Cutting a C₂₀H₁₂ hydrocarbon with two pentagons and three hexagons into fragments: lower bounds in the extended Hubbard model

The molecule is C₂₀H₁₂, with the SMILES C1=CC2=Cc3cc4ccc5ccccc5c4cc3C2=C1. Its 20 carbons, numbered in that order, have one π orbital each, and the 24 bonds are 1–2–…–20, 1–20, 3–19, 5–18, 7–16 and 10–15. The Hamiltonian is H = −t Σ hᵢⱼ + U Σ nᵢ↑nᵢ↓ + V Σ (nᵢ − 1)(nⱼ − 1), where hᵢⱼ = Σσ (c†ᵢσ cⱼσ + h.c.) hops along a bond. Here t = 1, U = 4 and V = 1.5 on the bonds, so energies are in units of t.

We bound E₀, the lowest energy of this finite lattice model with 20 π electrons, using interacting pieces of at most six atoms.

Bounds are rounded outwards (lower ones down, upper ones up). Gaps and percentages come from the printed numbers.

From above, the best determinant found, which breaks spin symmetry with |n↑ − n↓| up to 0.60, gives −14.681 and a matrix-product state of bond dimension 300 gives E₀ ≤ −16.899, with a hopping energy of −25.2. For a lower bound, put xᵢ = nᵢ − 1 and qᵢ = xᵢ²/2. Since Σxᵢ = 0, the on-site terms equal 4Σqᵢ, and any multiple μΣxᵢ can be subtracted. If H is cut into pieces, E₀ is at least the sum of their lowest eigenvalues, each taken over all electron numbers N and spins S (Anderson's bound).

Start with the bonds. Each term is shared equally among those of the 24 pieces that contain it. Here μ = 0. Like pieces share a row.

piece | how many | N, S | energy ≥
−h₁₂ + 2(q₁ + q₂) + (3/2)x₁x₂ | 6 | 2, 0 | −1.7656
−h₂₃ + 2q₂ + (4/3)q₃ + (3/2)x₂x₃ | 12 | 2, 0 | −1.9185
−h₃,₁₉ + (4/3)(q₃ + q₁₉) + (3/2)x₃x₁₉ | 6 | 2, 0 | −2.0851

So E₀ ≥ −6×1.7656 − 12×1.9185 − 6×2.0851 = −46.1262. The pieces' ground states disagree: ⟨q₃⟩ is 0.240 in {2, 3} but 0.260 in {3, 19} (the trial state has 0.173). Moving a little of a term to the piece where it contributes the higher energy raises the sum.

The next table tunes the shares, then adds a free-electron piece that spans the whole graph (its minimum is −Σ|one-electron levels|), and then lets overlapping pieces trade terms Sᵢ·Sⱼ, xᵢxⱼ and longer hops that cancel in the sum. Each entry has its own tuned μ.

pieces | how many | atoms in each | equal | tuned | free piece | trades | gap/hopping energy | seconds
bonds | 24 | 2 | −46.13 | −46.05 | −27.02 | −27.02 | 40% | 4.4
stars (an atom and its neighbours) | 20 | 3–4 | −24.69 | −21.06 | −20.91 | −20.75 | 15% | 7.3
connected triples | 36 | 3 | −28.23 | −25.22 | −22.62 | −22.31 | 21% | 18
pentagons and hexagons | 5 | 5–6 | −22.76 | −22.40 | −20.92 | −20.69 | 15% | 14
connected sets of four | 62 | 4 | −28.54 | −20.91 | −20.76 | −19.70 | 11% | 270
bonds with all their neighbours | 24 | 4–6 | −24.64 | −20.39 | −20.28 | −18.67 | 7.0% | 170

For the bonds with all their neighbours, the three steps remove 55%, 1% and 21% of the equal shares' gap. The connected sets of four end above the pentagons and hexagons, although the latter have up to six atoms.

Here is a whole certificate on the pentagons and hexagons, with the shares from the column “free piece” rounded. Here μ = −0.1. A piece's slack is its mean in the trial state less its bound.

piece | copies | N, S | energy ≥ | slack
−0.9h₁₂ − 0.8h₁,₂₀ − 0.6(h₂₃ + h₁₉,₂₀) − 0.5h₃,₁₉ + 4(q₁ + q₂ + q₂₀) + 2.1q₃ + 2.2q₁₉ + 0.1(x₁ + x₂ + x₂₀) + 1.5(x₁x₂ + x₁x₂₀ + x₂x₃ + x₁₉x₂₀) + 0.9x₃x₁₉ | 1 | 5, 1/2 | −2.248 | 0.346
−0.6h₃₄ − 0.3(h₃,₁₉ + h₅,₁₈) − 0.5h₄₅ − 0.2h₁₈,₁₉ + 1.9q₃ + 4q₄ + 1.5q₅ + 2.3q₁₈ + 1.8q₁₉ + 0.1(x₄ + x₁₈) + 1.5(x₃x₄ + x₄x₅ + x₁₈x₁₉) + 0.6x₃x₁₉ + 0.9x₅x₁₈ | 1 | 5, 1/2 | −1.303 | 0.682
−0.6h₅₆ − 0.2(h₅,₁₈ + h₇,₁₆) − 0.5h₆₇ − 0.4(h₁₆,₁₇ + h₁₇,₁₈) + 2.5q₅ + 4(q₆ + q₁₇) + 1.8q₇ + 2q₁₆ + 1.7q₁₈ + 0.1(x₅ + x₆ + x₁₆ + x₁₇) + 1.5(x₅x₆ + x₆x₇ + x₁₆x₁₇ + x₁₇x₁₈) + 0.6x₅x₁₈ + 0.8x₇x₁₆ | 1 | 6, 0 | −1.587 | 0.628
−0.6h₇₈ − 0.3h₇,₁₆ − 0.8h₈₉ − 0.5h₉,₁₀ − 0.2h₁₀,₁₅ + 2.2q₇ + 4(q₈ + q₉) + 1.8q₁₀ + 1.6q₁₅ + 2q₁₆ + 0.1(x₇ + x₈ + x₉) + 1.5(x₇x₈ + x₈x₉ + x₉x₁₀ + x₁₅x₁₆) + 0.7x₇x₁₆ + 0.2x₁₀x₁₅ | 1 | 6, 0 | −1.620 | 0.718
−0.5(h₁₀,₁₁ + h₁₄,₁₅) − 0.1h₁₀,₁₅ − 0.9(h₁₁,₁₂ + h₁₃,₁₄) − h₁₂,₁₃ + 2.2q₁₀ + 4(q₁₁ + q₁₂ + q₁₃ + q₁₄) + 2.4q₁₅ + 0.1(x₁₀ + x₁₁ + x₁₂ + x₁₃ + x₁₄ + x₁₅) + 1.5(x₁₀x₁₁ + x₁₁x₁₂ + x₁₂x₁₃ + x₁₃x₁₄ + x₁₄x₁₅) + 1.3x₁₀x₁₅ | 1 | 6, 0 | −2.883 | 0.368
−0.1(h₁₂ + h₁₁,₁₂ + h₁₃,₁₄) − 0.2(h₁,₂₀ + h₃,₁₉ + h₈₉) − 0.4(h₂₃ + h₃₄ + h₅₆ + h₇₈ + h₁₉,₂₀) − 0.5(h₄₅ + h₅,₁₈ + h₆₇ + h₇,₁₆ + h₉,₁₀ + h₁₀,₁₁ + h₁₄,₁₅) − 0.7h₁₀,₁₅ − h₁₅,₁₆ − 0.6(h₁₆,₁₇ + h₁₇,₁₈) − 0.8h₁₈,₁₉ + 0.1(x₃ + x₁₉) | 1 | free | −11.432 | 1.431

So E₀ ≥ −2.248 − 1.303 − 1.587 − 1.620 − 2.883 − 11.432 = −21.073. The slacks add up to 4.173, which is this certificate's gap up to rounding, and 34% of that lies in the free piece. The best entry in the table of all the cuts gives −18.67 ≤ E₀ ≤ −16.899.